Ising model on the strained kagome lattice: how to share the energy among clusters

The infinite strained kagome lattice has sites (1,−1), (1,1) of type A and (2,0) of type B, repeated with periods (4,0) and (2,2), with metric R² = x² + 4y². Each site has a spin σ = ±1, and H = Σ J σᵢσⱼ, counting each pair once, with couplings labelled by symmetry class.

class | R² | example | pairs per site
1 | 4 | (−1,1) to (1,1), A–A | 2/3
2 | 5 | (1,1) to (2,0), A–B | 4/3
3 | 13 | (1,1) to (−2,0), A–B | 4/3

Bound the ground-state energy per site, E₀, for (J₁, J₂, J₃) = (1, 1, −1), (5, 4, 1) and (8, −3, 3).

With spatial averages C = ⟨σᵢσⱼ⟩, the energy per site is E = (2/3)J₁C₁ + (4/3)J₂C₂ + (4/3)J₃C₃. If a cluster's energy ε averages to E over its symmetry images, then E₀ ≥ min ε. Equal shares divide each coefficient by the number of such terms in the cluster. Optimized shares, from a linear program, move weight between terms that are congruent under the lattice's symmetries. Consistent marginals also allow differences of congruent products that are not in H, which average to zero too. Every bound is checked exactly on all states. The clusters need not be nested, and a site's letter also stands for its value.

sites | cluster | terms in C₁, C₂, C₃ | states up to symmetry
4 | a (−2,0), b (2,0), c (−1,1), d (1,1) | 1, 2, 2 | 10
6 | a (−1,−1), b (1,−1), c (−2,0), d (2,0), e (−1,1), f (1,1) | 2, 4, 4 | 24
8 | a (0,−2), b (−1,−1), c (1,−1), d (−2,0), e (2,0), f (−1,1), g (1,1), k (0,2) | 2, 8, 4 | 84
9 | a (−2,0), b (2,0), c (−3,1), d (−1,1), e (1,1), f (3,1), g (5,1), k (0,2), l (4,2) | 4, 8, 6 | 272
12 | a (0,−2), b (−3,−1), c (−1,−1), d (1,−1), e (3,−1), f (−2,0), g (2,0), k (−3,1), l (−1,1), m (1,1), o (3,1), p (0,2) | 6, 12, 8 | 1104

The 4-site cluster can be checked by hand. The table below lists its states up to symmetry and a flip of all spins, with their sums of the terms in C₁, C₂, C₃, and their energies.
For (1, 1, −1), equal shares for (C₁, C₂, C₃) are (2/3, 2/3, −2/3), which gives ε₁ ≥ −10/3.
For (5, 4, 1), equal shares are (10/3, 8/3, 2/3), which gives ε₂ ≥ −22/3.
For (8, −3, 3), equal shares are (16/3, −2, 2), which gives ε₃ ≥ −40/3.

abcd | sums of its terms | 3ε₁ | 3ε₂ | 3ε₃
++++ | 1, 2, 2 | 2 | 30 | 16
+++− | −1, 0, 0 | −2 | −10 | −16
++−− | 1, −2, −2 | 2 | −10 | 16
+−++ | 1, 0, 0 | 2 | 10 | 16
+−+− | −1, 2, −2 | 6 | 2 | −40
+−−+ | −1, −2, 2 | −10 | −22 | 8

For (1, 1, −1), take σ = −1 only where x ≡ 0 mod 3 (9-site cell). Its moments (C₁, C₂, C₃) are (−1/3, −1/3, 1), so E₀ ≤ −2. The table gives a lowest state of each cluster under equal shares, and its lower bounds. Gaps, in brackets, are relative to the ordering energy (a uniformly random configuration’s energy minus this one’s), 2. Consistent marginals gain nothing over optimized shares on these clusters. An entry “same” repeats the bound to its left.

sites | lowest state | equal | optimized
4 | +−−+ | −10/3 (67%) | same
6 | +−−++− | −10/3 (67%) | same
8 | ++−−++−+ | −8/3 (33%) | −2
9 | ++−++−+−+ | −2 | same
12 | +++−+−+++−++ | −2 | same

So E₀ = −2. On 8 sites equal shares pick ++−−++−+, which, averaged over the cluster's symmetries, gives ⟨bd⟩ = −1 but ⟨ab⟩ = 0, although these are congruent.

For (5, 4, 1), take σ = −1 only where x − y ≡ 0 mod 4 (3-site cell). Its moments are (−1, 0, 0), so E₀ ≤ −10/3. Gaps, in brackets, are relative to the ordering energy, 10/3. Consistent marginals gain nothing over optimized shares on these clusters.

sites | lowest state | equal | optimized
4 | +−−+ | −22/3 (120%) | same
6 | +−−++− | −22/3 (120%) | same
8 | ++−−++−+ | −14/3 (40%) | −10/3
9 | ++−+−+−++ | −34/9 (13%) | −10/3
12 | ++−+−−++−+−+ | −4 (20%) | −10/3

So E₀ = −10/3.

For (8, −3, 3), take σ = +1 only where x ≡ 0, 1, 2 mod 6 (9-site cell). Its moments are (−1/3, 1/3, −1), so E₀ ≤ −64/9. Gaps, in brackets, are relative to the ordering energy, 64/9. Consistent marginals gain nothing over optimized shares on these clusters.

sites | lowest state | equal | optimized
4 | +−+− | −40/3 (88%) | same
6 | +−+−+− | −40/3 (88%) | same
8 | ++−+−+−+ | −34/3 (59%) | −64/9
9 | +++−−+−−+ | −23/3 (7.8%) | −64/9
12 | ++−+−−++−+−+ | −22/3 (3.1%) | −64/9

So E₀ = −64/9.

The linear programs for the two largest clusters took 0.1 s on 9 sites and 0.3 s on 12 sites.